The transverse-field Ising model on an 8-site fragment of the face-centred cubic lattice, at Γ = 0.5

With Pauli matrices on 8 sites, H = C − Γ Σ Xᵢ and C = Σ J ZᵢZⱼ over 13 bonds:
J = 1 on 1–4, 2–4, 2–5, 2–6, 3–4, 3–5, 3–7, 4–5, 4–6, 4–7, 5–6, 5–7, 6–8
Bound the lowest energy E₀.

Bounds are rounded outwards (lower ones down, upper ones up), and the values g(b) are rounded down before they are summed. Errors come from the printed bounds.

C is least, −7, in 2 configurations, such as {1,2,3,6,7} down, which frustrates 2–6, 3–7, 4–5. So −7 − 8×0.5 = −11 ≤ E₀ ≤ −7. Give each site half of its bonds' energy, of size at most ½Σ|J|. Xᵢ anticommutes with that, so E₀ ≥ −2×√(0.5² + 0.5²) − 3×√(0.5² + 1.5²) − √(0.5² + 2²) − √(0.5² + 2.5²) − √(0.5² + 3²) ≥ −13.811. That ignores frustration. Sharing out only 0.15C, and bounding the rest by C's minimum, E₀ ≥ −0.85×7 − 2×√(0.5² + 0.075²) − 3×√(0.5² + 0.225²) − √(0.5² + 0.3²) − √(0.5² + 0.375²) − √(0.5² + 0.45²) ≥ −10.487.

No off-diagonal element is positive, so E₀ ≥ min Hψ/ψ over configurations, for any ψ > 0 (Barta). Take ψ = r^(C/2) with r = 0.642. If flipping site i raises C by 2bᵢ, then Hψ/ψ = Σ g(bᵢ) with g(b) = −b/2 − 0.5×0.642ᵇ, which is at least −3.036 at b = 6, −2.555 at 5, −2.085 at 4, −1.633 at 3, −1.207 at 2, −0.821 at 1, −0.5 at 0, −0.279 at −1, −0.214 at −2, −0.39 at −3, −0.944 at −4, −2.085 at −5, −4.142 at −6. The worst configuration at each value of C:
C | configurations | down spins of the worst | Hψ/ψ
−7 | 2 | {1,2,3,6,7} | g(4) + g(3) + g(2) + 5g(1) ≥ −9.03
−5 | 20 | {4,5} | g(4) + g(3) + 4g(1) + g(0) + g(−1) ≥ −7.781
−3 | 58 | {1,3,6} | g(4) + g(3) + 2g(1) + g(0) + 3g(−1) ≥ −6.697
−1 | 72 | {1,2,3,5,6,7} | g(6) + 2g(1) + g(0) + 3g(−1) + g(−3) ≥ −6.405
1 | 44 | {1,2,3,4,6,7} | g(5) + g(1) + g(0) + 4g(−1) + g(−4) ≥ −5.936
3 | 24 | {1,6} | g(4) + 2g(1) + g(−1) + g(−2) + 3g(−3) ≥ −5.39
5 | 20 | {6} | g(4) + g(1) + 2g(−1) + 3g(−3) + g(−4) ≥ −5.578
7 | 8 | {3} | g(3) + 3g(−1) + 2g(−3) + 2g(−4) ≥ −5.138
9 | 2 | {2…7} | 2g(1) + g(−2) + 3g(−3) + g(−4) + g(−5) ≥ −6.055
11 | 4 | {1…7} | g(1) + g(−1) + g(−2) + 3g(−3) + g(−5) + g(−6) ≥ −8.711
13 | 2 | {} | 2g(−1) + 3g(−3) + g(−4) + g(−5) + g(−6) ≥ −8.899
So Barta's bound is E₀ ≥ −9.03.

The eigenvector certifies −7.74921 ≤ E₀ ≤ −7.74920. It has mean X ≈ 0.37, and weight ≈ 0.72 on the 2 minima of C. Optimized Barta and Rayleigh bounds, with sizes counted after symmetry, and errors from that upper end relative to the 0.7492 that it gains below −7:
  log ψ ∝ C (1 parameter): −9.025 (170%) and −7.400 (47%)
  a weight per bond (11 parameters): −8.062 (42%) and −7.670 (11%)
  + ZᵢZⱼ at distance 2 (20 parameters): −7.837 (12%) and −7.724 (3.4%)
  + all ZᵢZⱼ (22 parameters): −7.823 (9.9%) and −7.727 (3.0%)
  + any function of each bᵢ (33 parameters): −7.775 (3.4%) and −7.7413 (1.1%)
Minimizing ⟨H⟩ subject only to ⟨O†O⟩ ≥ 0 needs no enumeration. It gives −7.972 (30%; 73 moments) with O spanned by 1 and single Paulis, −7.955 (27%; 154 moments) with bond ZZ too and −7.7541 (0.65%; 741 moments, 0.2 s) with all bond strings.

The two simple lower bounds at other fields, each retuned, with wC shared out among the sites and the rest bounded by C's minimum:
Γ | w | anticommutation ≥ | r | Barta ≥ | E₀ ≤
0.25 | 0.1 | −8.75 | 0.56 | −7.85 | −7.18
1 | 0.35 | −13.97 | 0.734 | −11.90 | −10.09
3 | 1 | −27.90 | 0.8686 | −25.97 | −24.85
10 | 1 | −81.31 | 0.9535 | −80.71 | −80.29